Temple's bound with a proved gap for a C₈H₆ cation with one triangle and one heptagon in the Hubbard model

The neutral parent is C₈H₆, with the SMILES C1=CC=C2C=C2C=C1. Its eight carbons, numbered in that order, have one π orbital each, and the nine bonds are 1–2–…–8, 1–8 and 4–6. The Hamiltonian is H = −t Σ hᵢⱼ + U Σ nᵢ↑nᵢ↓, where hᵢⱼ = Σσ (c†ᵢσ cⱼσ + h.c.) hops along a bond. Here t = 1 and U = 1, so energies are in units of t.

With seven π electrons and total spin 3/2, this finite lattice model has 1,344 multiplets, with energies E₀ ≤ E₁ ≤ …. We bound E₀ from both sides, using only products of the Hamiltonian with vectors.

Bounds are rounded outwards: lower ones (including Temple's ρ) down, and upper ones (the mean energies) up. Differences and percentages come from the printed numbers.

Temple's inequality says that a state with mean energy m and variance σ² gives E₀ ≥ m − σ²/(ρ − m), provided that m < ρ ≤ E₁. It follows from ⟨(H − E₀)(H − ρ)⟩ ≥ 0. A Ritz value for E₁ is an upper bound, so it can't serve as ρ. But the repulsion is positive, so no level Eⱼ falls as U grows, and at U = 0 all are known. The Hückel levels are −2.4005, −1.5864, −1.2470, 0, 0.4450, 1.1332, 1.8019 and 1.8538. Listing their occupations from the lowest up, the free quartets begin:

level | occupations | energy
E₀ | 22111 | −8.7758
E₁ | 21211 | −8.4364
E₂ | 221101 | −8.0876
E₃ | 212101 | −7.7482
E₄ | 221011 | −7.6426
E₅ | 12211 | −7.6223
E₆ | 2211001 | −7.4189
E₇ | 22110001 | −7.3670
E₈ | 212011 | −7.3032

The free E₁ gives ρ = −8.437, but at U = 1 the best trial state has m = −7.653895, which is above it. So start from E₈ ≥ −7.304 and raise U in steps, with the start and the steps planned from the numerical low spectrum up to the final U. Eⱼ ≥ x means that at most j levels lie below x, so finding i of them in a window under x leaves at most j − i below the window, there and at all larger U. Residuals verify each value to 10⁻⁴ (0.02 s in all, without the planning).

U | known | eigenvalues found below that | conclusion
0.05 | E₈ ≥ −7.304 | −7.3069, −7.3593 | E₆ ≥ −7.360
0.2 | E₆ ≥ −7.360 | −7.3641, −7.3883 | E₄ ≥ −7.389
0.3 | E₄ ≥ −7.389 | −7.3989 | E₃ ≥ −7.399
0.55 | E₃ ≥ −7.399 | −7.4333 | E₂ ≥ −7.434
0.85 | E₂ ≥ −7.434 | −7.4471 | E₁ ≥ −7.448

So ρ = −7.448 is valid at U = 1, whereas such a chain from E₄ or E₆ is estimated to end near −7.78 or −7.61. The trial states are Lanczos vectors grown from the free ground quartet, which has Σ⟨nᵢ↑nᵢ↓⟩ = 0.227 + 2×0.175 + 2×0.075 + 2×0.177 + 0.139 = 1.220, and so m ≈ −8.7758 + 1×1.220. The tridiagonal matrix begins with −7.56, −2.20, −2.05, 0.59, 1.29 on its diagonal and 0.66, 2.04, 2.80, 4.17 beside it. Lehmann's bound is Temple's for the vector of the same Krylov space that makes it highest. Widths are shares of the 0.0979 that m gains in all.

Lanczos steps | m ≥ E₀ | σ² | ρ − m | Temple | width | Lehmann | width
0 | −7.556 | 0.436 | 0.108 | −11.6 | 4131% | −11.6 | 4131%
1 | −7.636 | 0.0607 | 0.188 | −7.96 | 331% | −7.93 | 300%
2 | −7.648 | 0.0201 | 0.200 | −7.75 | 104% | −7.722 | 76%
3 | −7.652 | 0.00793 | 0.204 | −7.691 | 40% | −7.677 | 26%
4 | −7.6532 | 0.00238 | 0.2052 | −7.665 | 12% | −7.6611 | 8.1%
6 | −7.65379 | 0.000368 | 0.20579 | −7.6556 | 1.8% | −7.6549 | 1.1%
8 | −7.65388 | 0.000054 | 0.20588 | −7.65415 | 0.28% | −7.65404 | 0.16%
10 | −7.653895 | 0.0000114 | 0.205895 | −7.653951 | 0.057% | −7.653927 | 0.033%

Taking E₀ ≈ −7.653895, after one step the upper bound is off by 0.018 and Temple's by 0.31. The inequality allows the admixed states to sit at ρ, 0.206 above E₀, while their typical excitation energy σ²/(m − E₀) is 0.0607/0.018 ≈ 3.4. The numerical E₁ ≈ −7.289 in place of ρ would narrow Temple's last bracket by a factor of 1.77. Temple's last bound is −7.653951, and Lehmann's best gives −7.653927 ≤ E₀ ≤ −7.653895. This quartet is nondegenerate, with the next at least 0.205895 higher.